Stretching zero-point energy of singlet SiF₂

Consider the 2 bonds of singlet SiF₂, leaving out all other motion: 1 and 2 are Si–F (1.609 Å, a = 1.96 Å⁻¹). With Δrᵢ a bond's extension and aᵢ its Morse parameter, let xᵢ = aᵢΔrᵢ ∈ ℝ, pᵢ = −i∂/∂xᵢ and yᵢ = 1 − exp(−xᵢ). Wilson's kinetic matrix and B3LYP/def2-TZVPP force constants, rounded and without couplings under 0.4%, give symmetric matrices g and f. In cm⁻¹, H = p·gp + y·fy, with

p·gp = 5.72(p₁² + p₂²) − 0.87p₁p₂,
y·fy = 31500(y₁² + y₂²) + 3800y₁y₂.

Bound its lowest eigenvalue E. All claims are about this model, not about experiment.

Bounds, including any figure marked "at least" or "at most", are rounded outwards (lower ones down, upper ones up); within lower bounds, ε and d·η/2 are rounded up, and the bonds' energies down, while the full N is shrunk slightly. The percentages below come from the printed numbers.

Uncoupled, each bond would be a Morse oscillator with energy √(gᵢᵢfᵢᵢ) − gᵢᵢ/4, in all 2·423.046 = 846.092. Since |2gᵢⱼpᵢpⱼ| ≤ ε(gᵢᵢpᵢ² + gⱼⱼpⱼ²) for ε = |gᵢⱼ|/√(gᵢᵢgⱼⱼ), and likewise for f, paying for the cross terms leaves the shares (0.923, 0.923) of the gᵢᵢ and (0.939, 0.939) of the fᵢᵢ. So E ≥ 2·393.85 = 787.7, and with one quantum in bond 1 the next level is at least 1567.48.

Completing a square with any vector field F(x) gives p·gp ≥ div F − F·g⁻¹F. Take F = N(y − η) for a matrix N with diagonal d, so that div F = Σdᵢ(1 − yᵢ), and put η = f⁻¹d/2. What remains is a quadratic form, and

E ≥ tr N − d·η/2 whenever f − Nᵀg⁻¹N ⪰ 0.

For N = diag(420.1, 420.1) that matrix has the pivots 467, 13.1, and E ≥ 840.2 − 2.65. The choice N = √(gf) makes the matrix vanish. Its trace is half the sum of the harmonic frequencies 840.3, 853.7, which before their rounding is at least 846.9765. It has d = (423.49, 423.49) and η = (0.00634, 0.00634), whose unrounded values give d·η/2 ≤ 2.6848. A rounded version that passes the test exactly is N = [423.48, −3.35; −3.35, 423.48], which gives 844.275.

From above, take the product of exp(−bᵢ(1 − mᵢ)xᵢ + bᵢyᵢ), with b = (74.21, 74.21) and means ⟨y⟩ = m = (0.00635, 0.00635). Its energy is 421.79 (kinetic) + 421.78 (variances) + 2.69 (m·fm). Ritz's method multiplies it by polynomials in y. Each distance below is to the best opposite bound, 844.296468 or 844.296471, relative to the anharmonic correction 2.6848.

method | bound | distance | time
N diagonal | ≥ 837.55 | 251% | 20 ms
N full (4 entries) | ≥ 844.2917 | 0.18% | <1 ms
degree 0 (1 function) | ≤ 846.3 | 75% | 10 ms
degree 2 (6 functions) | ≤ 844.311 | 0.54% | 10 ms
degree 4 (15 functions) | ≤ 844.29658 | 0.0042% | 10 ms
degree 6 (28 functions) | ≤ 844.296471 | 0.00011% | 10 ms

Temple's inequality, with the variance 0.001938 at degree 6 and the next level's bound 1567.48, gives E ≥ 844.296468. That beats the full N. So 844.296468 ≤ E ≤ 844.296471 for singlet SiF₂, and the uncoupled value is too high by at least 1.7.

Relative to the diagonal, bonds 1 and 2 are coupled by −0.076 in g and 0.060 in f, and their y's have correlation −0.068 in the Ritz state. Ignoring it costs at most 6.8 from below (N diagonal) and at most 2.1 from above (a product).

Gaps and ratios use the printed bounds unless stated. Intermediate decimals and uncertified values are each rounded from full precision. The final lower bound is from Temple's inequality. The rounded N that is printed proves less.